Josephson array at offset charge 1/2 on the plane of coupled ladders: moment bootstrap

On the infinite plane of coupled ladders (a square lattice whose horizontal bonds are, column by column, rungs and links), each site has a phase θ and an integer charge n = −i∂/∂θ. A site has 2 leg bonds, 1 rung bond and 1 link bond. With ν = n − 1/2 and θ_ij = θ_i − θ_j,
H = ½ Σ ν_i² − (1/3) Σ_leg cos θ_ij − (2/3) Σ_rung cos θ_ij − (1/6) Σ_link cos θ_ij.
Bound the ground-state energy per site, e.

Bounds and proved ranges are rounded outwards (lower ends down, upper ends up). Gaps come from the rounded bounds.

A first lower bound is an uncertainty relation. Let C + iS = (1/3) Σ_leg exp i(θ − θ_j) + (2/3) exp i(θ − θ_rung) + (1/6) exp i(θ − θ_link) around a site, so that C² + S² ≤ 9/4. For A = ν − i(1/2)S, A†A ≥ 0 reads ν² ≥ ½C − ¼S². A site's energy is at least ½ν² − ½C ≥ (1/8)C² − ¼C − 9/32, so e ≥ −13/32. Using instead ν² ≥ 1/4 and C ≤ 3/2 gives −5/8.

Trial states give the upper bounds −0.1970 from a mean-field product with ⟨n⟩ = 0.50 and |⟨exp iθ⟩| = 0.74; −0.2160 from a product of clusters of 4 sites.

The bootstrap works with the moments of a large periodic lattice's ground state, which stays a ground state when averaged over the space group, complex conjugation, the global phase and (θ, ν) → (−θ, −ν). Let 1 be a neighbour of site 0 across a leg bond, 2 be a neighbour across a rung bond and 3 be a neighbour across a link bond, with a prime for another such neighbour, and average over the choices. Products are Weyl-ordered. Then
e = ½⟨ν²⟩ − (1/3)⟨cos(θ₀ − θ₁)⟩ − (1/3)⟨cos(θ₀ − θ₂)⟩ − (1/12)⟨cos(θ₀ − θ₃)⟩.
Minimizing this under constraints that the ground state obeys gives a lower bound. For any operators O, the matrix ⟨O†O′⟩ is positive (positivity), and ⟨[H, O]⟩ = 0 (stationarity). As no O can lower the energy, the matrix G(O, O′) = ½⟨O†[H, O′] + O′†[H, O]⟩ is positive too (stability). For example,
⟨[H, ν₀ exp i(θ₀ − θ₁)]⟩ = −1/6 − (1/6)⟨cos(θ₁ − θ₁′)⟩ − (1/3)⟨cos(θ₁ − θ₂)⟩ − (1/12)⟨cos(θ₁ − θ₃)⟩ − ⟨ν₀ν₁ cos(θ₀ − θ₁)⟩ + ⟨ν₀² cos(θ₀ − θ₁)⟩ + (1/6)⟨cos(2θ₀ − 2θ₁)⟩ + (1/6)⟨cos(2θ₀ − θ₁ − θ₁′)⟩ + (1/3)⟨cos(2θ₀ − θ₁ − θ₂)⟩ + (1/12)⟨cos(2θ₀ − θ₁ − θ₃)⟩ = 0
⟨[H, ν₀ exp i(θ₀ − θ₂)]⟩ = −1/3 − (1/3)⟨cos(θ₁ − θ₂)⟩ − (1/12)⟨cos(θ₂ − θ₃)⟩ − ⟨ν₀ν₂ cos(θ₀ − θ₂)⟩ + ⟨ν₀² cos(θ₀ − θ₂)⟩ + (1/3)⟨cos(2θ₀ − 2θ₂)⟩ + (1/3)⟨cos(2θ₀ − θ₁ − θ₂)⟩ + (1/12)⟨cos(2θ₀ − θ₂ − θ₃)⟩ = 0
G(ν, ν) = (1/3)⟨cos(θ₀ − θ₁)⟩ + (1/3)⟨cos(θ₀ − θ₂)⟩ + (1/12)⟨cos(θ₀ − θ₃)⟩
G(exp(iθ), exp(iθ)) = 1/2
G(ν exp(iθ), ν exp(iθ)) = 1/8 + (3/2)⟨ν²⟩ + (1/3)⟨cos(θ₀ − θ₁)⟩ + (1/3)⟨cos(θ₀ − θ₂)⟩ + (1/12)⟨cos(θ₀ − θ₃)⟩
G(exp(iθ), ν exp(iθ)) = 1/4 + ⟨ν²⟩

The first rung is positivity for the operators 1, ν₀, and ν_j and exp ±iθ_0j for the 4 neighbours j of site 0. Later rungs add stationarity and stability, which grow with the moments in use, and these groups of operators (not counting any that the first rung has):
phases (25 operators): exp iθ within three steps
far (32 operators): ν and exp iθ_ij on bonds with an end within one step
two-step (28 operators): exp iθ_ik for two-step paths ijk that contain site 0
doubles (44 operators): exp 2iθ_ij on bonds at site 0, and exp ±i(θ_ji + θ_jk) for paths ijk that contain site 0
kicks (26 operators): exp iθ_i times 1, ν_i, ν_j or exp iθ_ij on the same bonds
currents (16 operators): ν_i exp ±iθ_ij there
integers: ⟨O†N(N − 1)O′⟩ is positive for phase factors O, as N = n₀ or n₀ + n_j is a whole number
Each dual certificate is checked in interval arithmetic. Its residual is controlled by a priori bounds from ⟨ν²⟩ ≤ 1.8, which holds because e is at most the energy of n = 0.

Each row keeps the earlier constraints. Where there was a choice, the first column shows the gap that each candidate would leave, and the best was taken. Gaps to −0.2160 are relative to the best trial state's gain over the state n = 0, which is 1/8 + 0.2160 = 0.3410.
gap if added | added | moments | largest matrix | e ≥ | gap | seconds (other candidates excluded)
– | first rung | 22 | 14 | −0.3438 | 37% | 0.01
phases 37%, far 33%, two-step 29%, doubles 23%, kicks 20%, currents 20%, integers 37%, stationarity 37%, stability 37% | kicks | 78 | 26 | −0.2853 | 20% | 0.02
phases 17%, far 18%, two-step 19%, doubles 20%, currents 20%, integers 20%, stationarity 20%, stability 20% | phases | 162 | 46 | −0.2744 | 17% | 0.04
far 17%, two-step 17%, doubles 17%, currents 17%, integers 17%, stationarity 17%, stability 17% | stationarity | 162 | 46 | −0.2735 | 17% | 0.04
far 17%, two-step 17%, doubles 17%, currents 16%, integers 17%, stability 17% | currents | 183 | 46 | −0.2708 | 16% | 0.05
far 14%, two-step 14%, doubles 14%, integers 14%, stability 14% | stability | 745 | 46 | −0.2625 | 14% | 0.6
far 13%, two-step 13%, doubles 12%, integers 13% | doubles | 1101 | 74 | −0.2583 | 12% | 2
far 11%, two-step 12%, integers 12% | far | 1446 | 106 | −0.2543 | 11% | 3
two-step 11%, integers 11% | integers | 1474 | 106 | −0.2521 | 11% | 3
– | two-step | 1801 | 134 | −0.2505 | 10% | 7
The last rung has 179 stationarity equations. Its gap is 12% without currents, 11% without doubles, 11% without far, 11% without stability, 11% without integers, 11% without two-step and still 10% without any one of stationarity, kicks or phases.

Some optimal moments of the first and last rungs follow. They are uncertified, and quantities at an optimum use their unrounded values. Extremizing a moment on the last rung, with the energy held below the best trial state's, proves a range for it. A dash marks a first-rung moment that isn't in e, or a range that wasn't calculated.
moment | first rung | last rung | proved range
⟨ν²⟩ | 0.28 | 0.43 | 0.36 to 0.55
⟨cos(θ₀ − θ₁)⟩ | 0.64 | 0.60 | 0.44 to 0.66
⟨cos(θ₀ − θ₂)⟩ | 0.66 | 0.65 | 0.50 to 0.68
⟨cos(θ₀ − θ₃)⟩ | 0.623 | 0.570 | –
⟨ν₀ν₁⟩ | – | −0.069 | –
⟨cos(2θ₀ − 2θ₁)⟩ | – | 0.129 | –
At the last optimum, G(exp(iθ), ν exp(iθ))² ≤ G(exp(iθ), exp(iθ)) G(ν exp(iθ), ν exp(iθ)) reads 0.676² ≤ 0.500 × 1.23. In all, −0.2505 ≤ e ≤ −0.2160. Fitted to the last rung's moments, the operator A ≈ ν₀ − 0.33i Σ_leg sin θ_0j − 0.5i Σ_rung sin θ_0j − 0.25i Σ_link sin θ_0j + 0.045i Σ_leg sin 2θ_0j + 0.067i Σ_rung sin 2θ_0j + 0.043i Σ_link sin 2θ_0j has ⟨A†A⟩ = 0.021 before rounding, against 0.43 for its first term alone, so its square is a nearly tight constraint.

With kicks, phases, stationarity, currents and stability added, at other Josephson couplings:
factor | e ≥ | trial state's e | ⟨ν²⟩
1/4 | −0.014 | 0.063 | 0.01 to 0.31
1/2 | −0.069 | −0.017 | 0.04 to 0.40
2 | −0.769 | −0.725 | 0.55 to 0.79
4 | −1.931 | −1.856 | 0.89 to 1.12